The saturation field of a spin-(½, 3/2) Heisenberg strip with two sites, one pentagon and one hexagon per cell

Each cell n ∈ ℤ has spins aₙ and bₙ of lengths ½ and 3/2 (ħ = 1), and

H = H₀ − h Sᶻ_total, with H₀ = Σₙ [aₙ·bₙ + bₙ·aₙ₊₁ + 1.5 aₙ·aₙ₊₂].

Bracket h_sat, the least h at which the polarized state is a ground state.

Upper bounds are rounded up.

The polarized state has ⟨H₀⟩ = 2 × 3/4 + 1.5 × 1/4 = 1.875 per cell. A magnon (one spin lowered by a step) of momentum k costs an eigenvalue of h + T, where the Hermitian matrix T has

T_aa = −4.5 + 1.5 cos 2k, T_bb = −1, T_ab = 0.5√3 (1 + e^(−ik)).

With u = cos k, det(h + T) = h² + 3u²h − 7h − 3u² − 1.5u + 4.5. This is h(h − 4) at k = 0 and (h − 3)(h − 1) at k = π. Over all k, the largest root in h occurs at k ≈ 0.485π. Below it a magnon lowers the energy, so h_sat ≥ h₁ ≈ 6.29024.

For each spin let ν = s − Sᶻ and β = S⁺/√(2s). Then, summing the quadratic form over sites, H = const + β†(h + T)β + V, with

V = Σₙ [ν(aₙ)ν(bₙ) + ν(bₙ)ν(aₙ₊₁) + 1.5 ν(aₙ)ν(aₙ₊₂) + (h − 1) ν(bₙ)(ν(bₙ) − 1)/3].

Every part is nonnegative at h₁, so h_sat = h₁ exactly.

For comparison, H is the sum of the translates of

K = (1/2) (a₁·b₁ + a₂·b₂ + b₁·a₂ + b₂·a₃) + (3/2) a₁·a₃ − h[(1/3) (aᶻ₁ + aᶻ₂ + aᶻ₃) + (1/2) (bᶻ₁ + bᶻ₂)],

whose polarized state lies below all its states with 1, 2, 3 and 4 magnons beyond h ≈ 6.9394, 5.944, 3.719 and 2.491 respectively (no larger number needs more than the highest of these), so h_sat ≤ 6.940. Adding to K the best terms that cancel between translates gives 6.29025.

With coupling g on aₙ·aₙ₊₂, the cluster a₁…b₃ confirms each h₁ as h_sat to 0.00001:

g | h₁ | reached at
−1.5 | 4 | k = 0
0.375 | 4.2775 | k ≈ 0.401π
0.75 | 4.9083 | k ≈ 0.459π
2.25 | 7.7258 | k ≈ 0.492π
3 | 9.1847 | k ≈ 0.495π
4.5 | 12.1352 | k ≈ 0.498π